Three lower bounds compared for a quartic single well

(a) A particle on the line has H = −d²/dx² + V with V = x⁴/4 + 2x (ħ²/2m = 1). E₀ is its lowest energy. Bound E₀ by a solvable potential, by a factorization and by Temple's inequality.
(b) As in (a), with V = x⁴/4 + 4x.

Bounds are rounded outwards (lower ones down, upper ones up). Gaps, percentages and ratios of misses come from the rounded numbers as printed.

(a) The harmonic potential V₀ = x² + 2x has levels eₙ = (2n + 1) − 1. Since
  V − V₀ + 1 = x⁴/4 − x² + 1 = (1/4)(x² − 2)² ≥ 0
min–max gives E₀ ≥ −1.

For real W(x), integrating ‖ψ′ + Wψ‖² by parts gives H = A†A + U, with A = d/dx + W and U = V + W′ − W². As A†A ≥ 0, E₀ ≥ inf U, and a number lies under U if the difference can be written with no negative term. With W = kx² + bx + a, U = (1/4 − k²)x⁴ − 2bkx³ − (2ak + b²)x² + (−2ab + 2k + 2)x + b − a², and inf U is largest near a = 0.993, b = 0.523 and k = −0.381. For W = −2x²/5 + 12x/25 + 24/25,
  W′ = 12/25 − 4x/5 and W² = 4x⁴/25 − 48x³/125 − 336x²/625 + 576x/625 + 576/625
  U = 9x⁴/100 + 48x³/125 + 336x²/625 + 174x/625 − 276/625
  U + 1/2 = (9/100)(x² + 32x/15 + 2/3)² + (1/125)(x + 7/5)² + 17/6250 ≥ 0
so E₀ ≥ −1/2 = −0.5.

Let E₁ be the next level. With the same comparison to V₀ = x² + 2x, min–max gives E₁ ≥ 2 − 1 = 1. If E₁ ≥ ρ, then (H − E₀)(H − ρ) ≥ 0, so a state of mean energy η < ρ and variance σ² gives Temple's bounds η − σ²/(ρ − η) ≤ E₀ ≤ η.

For ψ = φ = e^(−3(x + 1)²/4), Hψ = (x⁴/4 − 9x²/4 − 5x/2 − 3/4)φ. Averaging over the normalized φ², x is Gaussian with mean −1 and variance 1/3, so ⟨x⟩ = −1, ⟨x²⟩ = 4/3, ⟨x³⟩ = −2, ⟨x⁴⟩ = 10/3, ⟨x⁵⟩ = −6, ⟨x⁶⟩ = 104/9 and ⟨x⁸⟩ = 1364/27. Then
  (ψ, Hψ) = ⟨x⁴/4 − 9x²/4 − 5x/2 − 3/4⟩ = 5/6 − 3 + 5/2 − 3/4 = −5/12
  ‖Hψ‖² = ⟨x⁸/16 − 9x⁶/8 − 5x⁵/4 + 75x⁴/16 + 45x³/4 + 77x²/8 + 15x/4 + 9/16⟩ = 341/108 − 13 + 15/2 + 125/8 − 45/2 + 77/6 − 15/4 + 9/16 = 185/432
so η = −5/12 and σ² = 185/432 − (5/12)² = 55/216. Thus E₀ ≥ −5/12 − (55/216)/(1 + 5/12) = −365/612 > −0.597.

So −0.500 ≤ E₀ ≤ −0.416, a gap of 5.8% of the zero-point energy (1.44). Numerically (uncertified) E₀ ≈ −0.4494. On the same scale the lower bounds −1.000, −0.500 and −0.597 miss it by 38%, 3.5% and 10%, and the upper by 2.3%. Here the factorization comes 0.1476/0.0506 ≈ 2.9 times closer than Temple's inequality.

(b) The harmonic potential V₀ = 49x²/36 + 98x/27 has levels eₙ = (7/6)(2n + 1) − 196/81. Since
  V − V₀ + 5/2 = x⁴/4 − 49x²/36 + 10x/27 + 5/2 = (1/4)(x² − 3)² + (5/36)(x + 4/3)² + 1/324 ≥ 0
min–max gives E₀ ≥ −203/162 − 5/2 = −304/81.

With W = kx² + bx + a, U = (1/4 − k²)x⁴ − 2bkx³ − (2ak + b²)x² + (−2ab + 2k + 4)x + b − a², and inf U is largest near a = 1.81, b = 0.643 and k = −0.399. For W = −2x²/5 + 19x/30 + 9/5,
  W′ = 19/30 − 4x/5 and W² = 4x⁴/25 − 38x³/75 − 187x²/180 + 57x/25 + 81/25
  U = 9x⁴/100 + 38x³/75 + 187x²/180 + 23x/25 − 391/150
  U + 291/100 = (9/100)(x² + 76x/27 + 7/4)² + (7/648)(x + 54/35)² + 67/33600 ≥ 0
so E₀ ≥ −291/100 = −2.91.

The harmonic potential V₀ = 25x²/16 + 125x/32 has levels eₙ = (5/4)(2n + 1) − 625/256. Since
  V − V₀ + 21/8 = x⁴/4 − 25x²/16 + 3x/32 + 21/8 = (1/4)(x² − 16/5)² + (3/80)(x + 5/4)² + 41/6400 ≥ 0
min–max gives E₁ ≥ 335/256 − 21/8 = −337/256 > −4/3.

For ψ = φ = e^(−(x + 3/2)²), (H + 3)ψ = (x⁴/4 − 4x² − 8x − 4)φ. Averaging over the normalized φ², x is Gaussian with mean −3/2 and variance 1/4, so ⟨x⟩ = −3/2, ⟨x²⟩ = 5/2, ⟨x³⟩ = −9/2, ⟨x⁴⟩ = 69/8, ⟨x⁵⟩ = −279/16, ⟨x⁶⟩ = 591/16 and ⟨x⁸⟩ = 11967/64. Then
  (ψ, (H + 3)ψ) = ⟨x⁴/4 − 4x² − 8x − 4⟩ = 69/32 − 10 + 12 − 4 = 5/32
  ‖(H + 3)ψ‖² = ⟨x⁸/16 − 2x⁶ − 4x⁵ + 14x⁴ + 64x³ + 96x² + 64x + 16⟩ = 11967/1024 − 591/8 + 279/4 + 483/4 − 288 + 240 − 96 + 16 = 319/1024
so η = −3 + 5/32 = −91/32 and σ² = 319/1024 − (5/32)² = 147/512. Thus E₀ ≥ −91/32 − (147/512)/(−4/3 + 91/32) = −14077/4640 > −3.034.

So −2.910 ≤ E₀ ≤ −2.843, a gap of 3.6% of the zero-point energy (1.87). Numerically (uncertified) E₀ ≈ −2.8882. On the same scale the lower bounds −3.754, −2.910 and −3.034 miss it by 46%, 1.2% and 7.8%, and the upper by 2.4%. Here the factorization comes 0.1458/0.0218 ≈ 6.7 times closer than Temple's inequality.